Freezing one spin at a time: a lower bound for a 16-site piece of the square lattice in the Hubbard model

The sites, with one orbital each, lie on a square grid:

 1   2       3   4
 5   6   7   8   9
10  11      12
13  14  15  16

The 20 nearest-neighbour bonds are 1–2, 3–4, 5–6–7–8–9, 10–11, 13–14–15–16, 1–5, 2–6, 3–8, 4–9, 5–10, 6–11, 8–12, 10–13, 11–14 and 12–16. The Hamiltonian is H = −Σ tᵢⱼhᵢⱼ + U Σ nᵢ↑nᵢ↓, where hᵢⱼ = Σσ (c†ᵢσ cⱼσ + h.c.) hops along a bond. The hopping tᵢⱼ is −0.2 on the diagonals 1–6, 2–5, 2–7, 3–7, 3–9, 4–8, 5–11, 6–10, 7–11, 7–12, 9–12, 10–14, 11–13, 11–15 and 12–15, and 1 on the other bonds, with U = 6.

We bound E₀, the lowest energy of this finite lattice model with 16 electrons, from below using only 16×16 matrices.

Bounds are rounded outwards (lower ones down, upper ones up), unless marked “about”. Gaps and percentages come from the printed numbers.

The one-electron levels are −2.378, −2.060, −1.763, −1.349, −1.111, −0.977, −0.566, −0.361, −0.159, 0.170, 0.541, 0.842, 1.426, 2.020, 2.574 and 3.152, so 16 free electrons close a shell below a gap of 0.202. Minimizing the one-body part and the interaction separately gives about −21.13. From above, the best determinant found, with Sᶻ = 1, gives −6.248 and a matrix-product state of bond dimension 200 gives E₀ ≤ −7.497, a correlation energy of 1.249.

Every multiplet has a state with eight electrons of each spin. Write H = H↑ + H↓, where H↑ has the up spins' one-body terms and half of the interaction. The down electrons don't move in H↑ (a Falicov–Kimball model), so its minimum is found by freezing them on eight sites, raising those by 3, and filling the lowest eight levels. H↓ has the same minimum. There are 12,870 patterns, and all were bounded in interval arithmetic in 0.8 s. These are the lowest eight and the highest two. A bond is cut if just one of its ends holds a frozen electron.

frozen on | equivalent patterns | nearest-neighbour bonds cut | moving electrons there | energy ≥
{2, 4, 5, 7, 11, 12, 13, 15} | 1 | 18 | 0.98 | −4.6225
{1, 3, 6, 8, 9, 10, 14, 16} | 1 | 18 | 0.99 | −4.6126
{1, 3, 6, 7, 9, 10, 14, 16} | 1 | 18 | 0.96 | −4.5820
{1, 4, 6, 8, 10, 13, 14, 16} | 1 | 18 | 0.96 | −4.5708
{1, 4, 6, 8, 9, 10, 14, 16} | 1 | 18 | 0.96 | −4.5626
{1, 3, 4, 6, 8, 10, 14, 16} | 1 | 18 | 0.96 | −4.5620
{1, 3, 6, 9, 10, 12, 14, 16} | 1 | 18 | 0.96 | −4.5617
{2, 3, 5, 7, 9, 11, 13, 16} | 1 | 18 | 0.95 | −4.5573
{1, 3, 4, 5, 8, 9, 10, 13} | 1 | 6 | 1.34 | −2.4028
{2, 3, 4, 6, 7, 8, 9, 11} | 1 | 5 | 1.47 | −2.3601

With {2, 4, 5, 7, 11, 12, 13, 15} frozen, the filled levels are −1.660, −1.257, −0.820, −0.583, −0.455, −0.238, −0.203 and 0.594, and the next is 2.506. No pattern cuts more than its 18 bonds. Before rounding, the filled levels add up to the table's first energy, so E₀ ≥ 2×(−4.6225) = −9.2450. That closes 87% of the distance from −21.13 to the upper bound and leaves 140% of the correlation energy. A term Σ wᵢ(nᵢ↑ − nᵢ↓) can be moved from one half to the other, but tuning w to two decimals gained no more than 0.002. For other U and electron numbers N the same steps give:

U | N | a lowest pattern at w = 0 | bonds cut | E₀ ≥ | with tuned w | E₀ ≤ (determinant)
−4 | 16 | {2, 4, 5, 7, 11, 12, 13, 15} | 18 | −43.650 | −43.629 | −40.296
0.5 | 16 | {1, 3, 4, 6, 9, 10, 14, 16} | 16 | −19.396 | −19.267 | −19.097
2 | 16 | {1, 3, 6, 8, 9, 10, 14, 16} | 18 | −15.325 | −15.230 | −13.436
4 | 16 | {1, 3, 6, 8, 9, 10, 14, 16} | 18 | −11.650 | −11.640 | −8.727
8 | 16 | {2, 4, 5, 7, 11, 12, 13, 15} | 18 | −7.587 | −7.587 | −4.817
16 | 16 | {1, 3, 6, 7, 9, 10, 14, 16} | 18 | −4.285 | −4.285 | −2.476
6 | 10 | {1, 2, 3, 4, 9} | 4 | −14.778 | −14.053 | −10.724
6 | 12 | {1, 2, 3, 4, 9, 13} | 6 | −14.516 | −13.553 | −9.759
6 | 14 | {1, 2, 3, 7, 9, 12, 13} | 12 | −12.613 | −11.934 | −8.069
6 | 18 | {1, 4, 6, 7, 8, 10, 14, 15, 16} | 16 | −1.012 | −0.269 | 3.487
6 | 20 | {4, 5, 6, 7, 8, 10, 12, 14, 15, 16} | 11 | 8.848 | 9.618 | 13.433
6 | 22 | {5, 6, 7, 8, 10, 11, 12, 13, 14, 15, 16} | 4 | 19.681 | 20.390 | 23.959